Lower bounds from smaller clusters, for t p p̄ μ⁻

Four point charges move in continuous three-dimensional space, with H = Σ pᵢ²/2mᵢ + Σᵢ<ⱼ qᵢqⱼ/rᵢⱼ and ħ = 1. Particles 1 to 4 are t, p, p̄, μ⁻, with charges +1, +1, −1, −1 and masses 26.58, 8.88, 8.88, 1 in muon masses, so that energies are in muonic hartree. Only Coulomb forces act, and nothing decays. E is the bottom of the spectrum, at zero total momentum. Labels such as 13 name groups of particles. Bound E by splitting H.

Bounds are rounded outwards (lower ones down, upper ones up), with each ν in the sums over pairs rounded down. Gaps, and percentages of them, come from the printed numbers.

If H is split into pieces, E is at least the sum of their ground energies. An attraction −g/r with kinetic energy νk²/2, where the momentum k is conjugate to the separation, has the ground energy −g²/(2ν). An isolated pair has ν = 1/mᵢ + 1/mⱼ:
attracting pairs | g | ν | energy alone
13 | 1 | 1/26.58 + 1/8.88 | −3.328
14 | 1 | 1/26.58 + 1 | −0.4819
23 | 1 | 1/8.88 + 1/8.88 | −2.22
24 | 1 | 1/8.88 + 1 | −0.4494

Drop the repulsions (12, 34) and divide each particle's kinetic energy equally among its attractions. Rounded down, the pairs get ν₁₃ = 0.07511; ν₁₄ = 0.5188; ν₂₃ = 0.1126; ν₂₄ = 0.5563, so E ≥ −½[1/0.07511 + 1/0.5188 + 1/0.1126 + 1/0.5563] ≥ −12.960. Better, particle 1 gives all to 13; 2 gives all to 23; 3 gives 0.83 to 13 and 0.17 to 23; 4 gives 0.5 to 14 and 0.5 to 24. Then ν₁₃ = 0.1310; ν₁₄ = ν₂₄ = 0.5; ν₂₃ = 0.1317, and E ≥ −½[1/0.1310 + 2 × 1/0.5 + 1/0.1317] ≥ −9.614.

At zero total momentum p₁ can be eliminated, and any combination Σcₙpₙ with cⱼ − cᵢ = 1 (and c₁ = 0) is conjugate to the separation of i and j. A semidefinite program picks
k₁₃ = 0.52p₂ + p₃ + 0.31p₄, ν₁₃ = 0.1374
k₁₄ = 0.05p₂ + 0.02p₃ + p₄, ν₁₄ = 0.542
k₂₃ = −0.75p₂ + 0.25p₃ − 0.21p₄, ν₂₃ = 0.1903
k₂₄ = −0.08p₂ − 0.01p₃ + 0.92p₄, ν₂₄ = 0.551
To three decimals, Σνk² is 0.149p₂² + 0.15p₃² + 1.03p₄² + 0.073p₂·p₃ + 0.077p₂·p₄ + 0.077p₃·p₄, and twice the kinetic energy is 0.15p₂² + 0.15p₃² + 1.038p₄² + 0.075p₂·p₃ + 0.075p₂·p₄ + 0.075p₃·p₄. Unrounded, the latter minus the former is positive semidefinite. So E ≥ −½[1/0.1374 + 1/0.542 + 1/0.1903 + 1/0.551] ≥ −8.097.

A triple can also keep part of a repulsion. Each takes a positive part of the kinetic form, which fixes its three ν (rounded here, with their shares of the isolated values; the rest of each is spent in triples that lack that pair). Its energy is at least inf (hφ)/φ for its Hamiltonian h and any φ > 0 (Barta). Here log φ is a polynomial of 255 terms in compactified distances, and Bernstein expansions verify the infimum. With optimized shares:
134: potential −0.34/r₁₃ − 0.84/r₁₄ + 0.78/r₃₄, with ν₁₃ = 0.05112 (34%), ν₁₄ = 0.30907 (30%), ν₃₄ = 0.19239 (17%). Its pair 14 alone would have −1.141, and the triple is above −1.1534.
234: potential −0.11/r₂₃ − 0.52/r₂₄ + 0.22/r₃₄, with ν₂₃ = 0.03932 (17%), ν₂₄ = 0.45826 (41%), ν₃₄ = 0.27920 (25%). Its pair 24 alone would have −0.2950, and the triple is above −0.2977.
123: potential −0.66/r₁₃ − 0.89/r₂₃ + 0.9/r₁₂, with ν₁₃ = 0.09896 (66%), ν₂₃ = 0.17962 (80%), ν₁₂ = 0.05463 (36%). Its pair 23 alone would have −2.205, and the triple is above −2.2274.
124: potential −0.16/r₁₄ − 0.48/r₂₄ + 0.1/r₁₂, with ν₁₄ = 0.4220 (41%), ν₂₄ = 0.4965 (45%), ν₁₂ = 0.0030 (2.0%). Its pair 24 alone would have −0.2320, and the triple is above −0.2696.
So E ≥ −1.1534 − 0.2977 − 2.2274 − 0.2696 ≥ −3.949.

Alternatively, keep all six forces. At each distance R of its nuclei, a hydrogen molecule's electrons lie above the clamped curve W(R), which includes 1/R and is bounded below separately. Let −ε(s) be the resulting lower bound on the nuclear motion sk²/2 + W, so that ε(0) = 1.1746. Let 3 and 4 play the molecule's electrons, with an inverse mass of at least a = 0.1126, and keep only the relative motion of 1 and 2, whose inverse masses, rounded down, add up to ν = 0.15022. Scaling gives s = ν/a ≥ 1.3, and E ≥ −ε/a = −1.0118/0.1126 ≥ −8.986. Better, give a share θ of the whole potential to this molecule, with a = 0.1126, and the rest to a second, of opposite charges, in which 1 and 2 play the electrons, with inverse mass b = 0.03762. What is left lets the nuclei vibrate with s = (0.15022 − 2b)/a ≥ 0.66 and (1.1126 − 2a)/b ≥ 23. So E ≥ −1.0118θ²/a − 1.0118(1 − θ)²/b, whose maximum, near θ = 0.750, is at least −6.736. The value ε = 1.0118 isn't set by the well, but is all that is proved about W beyond R = 170.

From above, the separately calculated fragments 13 + 24 give E ≤ −3.777, which 200 correlated Gaussians don't improve. Relative to that energy:
pieces | E ≥ | gap | seconds
pairs, equal shares | −12.960 | 243% | –
pairs, tuned shares | −9.614 | 155% | –
pairs, mixed momenta | −8.097 | 114% | 0.04
triples | −3.949 | 4.6% | 84
one hydrogen molecule | −8.986 | 138% | –
two hydrogen molecules | −6.736 | 78% | –
Thus −3.949 ≤ E ≤ −3.777, from the row for triples. Triples close 96% of the gap that pairs leave.

The rest is uncertified. The triples' own trial energies add up to −3.908, so up to about 24% of their gap comes from bounding them, and the rest from the splitting. With the repulsions dropped, the best triples would give about −7.87. The last column is the loss, relative to |E|, of the best splitting without that triple and its copies.
triple | loss without it
134 | 14%
234 | 2.7%
123 | 64%
124 | 1.6%